Order of two Bloch levels at M in a tetragonal lattice with space group P4₃

A particle in the infinite continuum has H = −∇² + V, with

V = 0.8 C₁ − 1.5 C₂
C₁ = sin x cos z − sin y sin z
C₂ = sin(x + y) sin z − sin(x − y) cos z

The coordinates are the phases bᵢ·r of the cell's reciprocal basis, so ∇² = ∂x² + ∂y² + 1.5∂z², with energies in units of ħ²b₁²/2m. Reciprocal vectors G = (h, j, l) have integer entries, and |G|² = h² + j² + 1.5l².

At Bloch vector k = (1/2, 1/2, 0), sector A is even under (x, y, z) → (−y, x, z + 3π/2). Sector B is odd under (−y, x, z + 3π/2). Bound their lowest levels, E_A and E_B, and Δ = E_B − E_A.

Bounds and percentage ranges are rounded outwards (lower limits down, upper ones up). Percentages, and bounds on Δ for this V, come from the printed numbers.

Term by term V ≥ −(0.8×2 + 1.5×2) = −4.6, and subdividing the cell proves V ≥ v = −2.8.

Sector A has symmetrized waves of kinetic energy 0.5, 2, 2, …, of which 15 are needed.

function | kinetic energy t | mean square
f₁ = cos(x/2) cos(y/2) | 0.5 | 1/4
f₂ = sin(x/2 + y/2) sin z − sin(x/2 − y/2) cos z | 2 | 1/2
f₃ = sin(x/2 + y/2) cos z + sin(x/2 − y/2) sin z | 2 | 1/2
f₄ = cos(3x/2 − y/2) + cos(x/2 + 3y/2) | 2.5 | 1
f₅ = sin(3x/2 + y/2) sin z − sin(x/2 − 3y/2) cos z | 4 | 1/2
f₆ = sin(3x/2 + y/2) cos z + sin(x/2 − 3y/2) sin z | 4 | 1/2
f₇ = sin(3x/2 − y/2) cos z − sin(x/2 + 3y/2) sin z | 4 | 1/2
f₈ = cos(3x/2) cos(3y/2) | 4.5 | 1/4
f₉ = sin(3x/2 + 3y/2) sin z − sin(3x/2 − 3y/2) cos z | 6 | 1/2
f₁₀ = sin(x/2) sin(y/2) cos 2z | 6.5 | 1/8
f₁₁ = sin(x/2) sin(y/2) sin 2z | 6.5 | 1/8
f₁₂ = cos(3x/2 + y/2) sin 2z − cos(x/2 − 3y/2) sin 2z | 8.5 | 1/2
f₁₃ = cos(3x/2 − y/2) cos 2z − cos(x/2 + 3y/2) cos 2z | 8.5 | 1/2
f₁₄ = cos(3x/2 − y/2) sin 2z − cos(x/2 + 3y/2) sin 2z | 8.5 | 1/2
f₁₅ = sin(3x/2) sin(3y/2) cos 2z | 10.5 | 1/8

C₁f₁ = −(1/4) f₂ + (1/4) f₃ + (1/4) f₆ + (1/4) f₇
C₂f₁ = (1/4) f₂ + (1/4) f₅ − (1/4) f₇ + (1/4) f₉
Vf₁ = −0.575 f₂ + 0.2 f₃ − 0.375 f₅ + 0.2 f₆ + 0.575 f₇ − 0.375 f₉
C₁f₂ = −(1/2) f₁ + (1/4) f₄ + (1/2) f₁₀ + (1/2) f₁₁ − (1/4) f₁₂ + (1/4) f₁₃
C₂f₂ = (1/2) f₁ − (1/2) f₈ + (1/2) f₁₀ + (1/4) f₁₂ + (1/4) f₁₄ − (1/2) f₁₅
Vf₂ = −1.15 f₁ + 0.2 f₄ + 0.75 f₈ − 0.35 f₁₀ + 0.4 f₁₁ − 0.575 f₁₂ + 0.2 f₁₃ − 0.375 f₁₄ + 0.75 f₁₅

So f₁ has energy θ = 0.5, and squared couplings (after normalization) w₂ = 0.575²×2 = 0.66125, w₃ = 0.2²×2 = 0.08, w₅ = 0.375²×2 = 0.28125, w₆ = 0.2²×2 = 0.08, w₇ = 0.575²×2 = 0.66125 and w₉ = 0.375²×2 = 0.28125. Orthogonal to f₁ and f₂, H ≥ t + v ≥ 2 − 2.8 = −0.8. So E = −0.93 is a lower bound if the Schur complement of H − E on f₁ and f₂ is nonnegative. Each other function lowers that by at most the product of its couplings over t + v − E, which leaves 1/4 × [[a, b], [b, c]], with
a = 1.43 − 0.08/0.13 − 1.0225/2.13 − 0.28125/4.13 ≥ 0.266
c = 5.86 − 0.16/0.63 − 0.5625/2.63 − 0.14125/4.63 − 1.0225/6.63 − 0.28125/8.63 ≥ 5.174
b = −1.15
As a > 0 and ac ≥ b², E_A ≥ −0.93. From above, f₁ + u f₂ has energy (0.5 − 2.3 u + 4 u²)/(1 + 2 u²), and u = 0.31 gives E_A ≤ 0.15.

Sector B starts at t = 0.5, 2, 2, …, of which 18 are needed.

function | t | mean square
g₁ = sin(x/2) sin(y/2) | 0.5 | 1/4
g₂ = sin(x/2 + y/2) sin z + sin(x/2 − y/2) cos z | 2 | 1/2
g₃ = sin(x/2 + y/2) cos z − sin(x/2 − y/2) sin z | 2 | 1/2
g₄ = cos(3x/2 − y/2) − cos(x/2 + 3y/2) | 2.5 | 1
g₅ = sin(3x/2 + y/2) sin z + sin(x/2 − 3y/2) cos z | 4 | 1/2
g₆ = sin(3x/2 + y/2) cos z − sin(x/2 − 3y/2) sin z | 4 | 1/2
g₇ = sin(3x/2 − y/2) cos z + sin(x/2 + 3y/2) sin z | 4 | 1/2
g₈ = sin(3x/2) sin(3y/2) | 4.5 | 1/4
g₉ = sin(3x/2 + 3y/2) sin z + sin(3x/2 − 3y/2) cos z | 6 | 1/2
g₁₀ = cos(x/2) cos(y/2) cos 2z | 6.5 | 1/8
g₁₁ = cos(x/2) cos(y/2) sin 2z | 6.5 | 1/8
g₁₂ = cos(5x/2 + 3y/2) − cos(3x/2 − 5y/2) | 8.5 | 1
g₁₃ = cos(3x/2 − y/2) cos 2z + cos(x/2 + 3y/2) cos 2z | 8.5 | 1/2
g₁₄ = cos(3x/2 − y/2) sin 2z + cos(x/2 + 3y/2) sin 2z | 8.5 | 1/2
g₁₅ = cos(3x/2) cos(3y/2) cos 2z | 10.5 | 1/8
g₁₆ = cos(5x/2 + y/2) sin 2z + cos(x/2 − 5y/2) sin 2z | 12.5 | 1/2
g₁₇ = cos(5x/2 − y/2) sin 2z + cos(x/2 + 5y/2) sin 2z | 12.5 | 1/2
g₁₈ = cos(5x/2 + 3y/2) cos 2z + cos(3x/2 − 5y/2) cos 2z | 14.5 | 1/2

C₁g₁ = −(1/4) g₂ + (1/4) g₃ − (1/4) g₆ + (1/4) g₇
C₂g₁ = −(1/4) g₂ + (1/4) g₅ + (1/4) g₇ − (1/4) g₉
Vg₁ = 0.175 g₂ + 0.2 g₃ − 0.375 g₅ − 0.2 g₆ − 0.175 g₇ + 0.375 g₉
C₁g₅ = −(1/4) g₄ − (1/2) g₈ + (1/2) g₁₁ + (1/4) g₁₃ − (1/2) g₁₅ − (1/4) g₁₆
C₂g₅ = (1/2) g₁ − (1/2) g₁₀ − (1/4) g₁₂ − (1/4) g₁₄ + (1/4) g₁₇ + (1/4) g₁₈
Vg₅ = −0.75 g₁ − 0.2 g₄ − 0.4 g₈ + 0.75 g₁₀ + 0.4 g₁₁ + 0.375 g₁₂ + 0.2 g₁₃ + 0.375 g₁₄ − 0.4 g₁₅ − 0.2 g₁₆ − 0.375 g₁₇ − 0.375 g₁₈

Here θ = 0.5, and w₂ = 0.175²×2 = 0.06125, w₃ = 0.2²×2 = 0.08, w₅ = 0.375²×2 = 0.28125, w₆ = 0.2²×2 = 0.08, w₇ = 0.175²×2 = 0.06125 and w₉ = 0.375²×2 = 0.28125. Keeping g₁ and g₅, with E = −0.92 below 2 − 2.8:
a = 1.42 − 0.14125/0.12 − 0.14125/2.12 − 0.28125/4.12 ≥ 0.108
c = 9.84 − 0.16/0.62 − 0.16/2.62 − 0.36125/4.62 − 0.92375/6.62 − 0.08/8.62 − 0.36125/10.62 − 0.28125/12.62 ≥ 9.237
b = −0.75
As a > 0 and ac ≥ b², E_B ≥ −0.92. From above, g₁ + u g₅ has energy (0.5 − 1.5 u + 8 u²)/(1 + 2 u²), and u = 0.1 gives E_B ≤ 0.43.

So far −1.07 ≤ Δ ≤ 1.36, which leaves the order open. Now let P project on a sector's n functions of least kinetic energy, listed above or not. Ritz's upper bound ignores the rest. Schur's lower bound keeps the couplings to them, but lowers V to −2.8 among them. Aronszajn's lowers W = V + 2.8 ≥ 0 to WP(PWP)⁻¹PW, and also bounds the second level, which Temple's inequality needs.

sector | n | Ritz (upper) | Schur | Aronszajn | Temple | (upper − best lower)/splitting | time
A | 1 | 0.50 | −1.34 | −1.06 | no bound | 377% | 4 ms
A | 3 | 0.11 | −0.62 | −0.47 | no bound | 140% | 4 ms
A | 9 | −0.10 | −0.24 | −0.23 | −0.44 | 31% | 5 ms
A | 20 | −0.156 | −0.195 | −0.191 | −0.306 | 8.5% | 6 ms
A | 47 | −0.1820 | −0.1832 | −0.1832 | −0.1905 | 0.29% | 10 ms
A | 106 | −0.1829600 | −0.1829687 | −0.1829686 | −0.1830862 | 0.0021% | 27 ms
A | 239 | −0.18296782 | −0.18296783 | −0.18296784 | −0.18296792 | 2.4×10⁻⁶% | 0.1 s
B | 1 | 0.50 | −0.93 | −0.86 | no bound | 329% | 4 ms
B | 3 | 0.42 | −0.70 | −0.39 | no bound | 196% | 4 ms
B | 9 | 0.30 | 0.18 | 0.18 | −0.20 | 29% | 5 ms
B | 20 | 0.2378 | 0.2276 | 0.2281 | 0.1577 | 2.3% | 6 ms
B | 47 | 0.23110 | 0.23055 | 0.23056 | 0.22293 | 0.13% | 11 ms
B | 106 | 0.2306559 | 0.2306525 | 0.2306526 | 0.2305623 | 0.00080% | 28 ms

Hence 0.41362042 ≤ Δ ≤ 0.41362373, and A is lower. Among all the levels at this k (uncertified), E_A is band 1 and E_B is band 4.

First-order perturbation theory gives Δ = 0, missing the splitting. Second order gives 0.5 − 0.74125/1.5 − 1.0225/3.5 − 0.28125/5.5 ≈ −0.337446 for A, which is provably too low, by about 37% of |Δ|. For B it gives 0.5 − 0.14125/1.5 − 0.4225/3.5 − 0.28125/5.5 ≈ 0.233983, which is provably too high, by 0.80% to 0.81% of |Δ|.

With λV in place of V, the two unrounded second-order sums predict Δ ≈ 0.5714 λ².

λ | predicted | certified Δ
−1 | 0.571 | [0.413, 0.414]
0.25 | 0.0357 | [0.0347, 0.0348]
0.5 | 0.143 | [0.129, 0.130]
1 | 0.571 | [0.413, 0.414]
2 | 2.29 | [0.813, 0.814]
4 | 9.14 | [0.712, 0.713]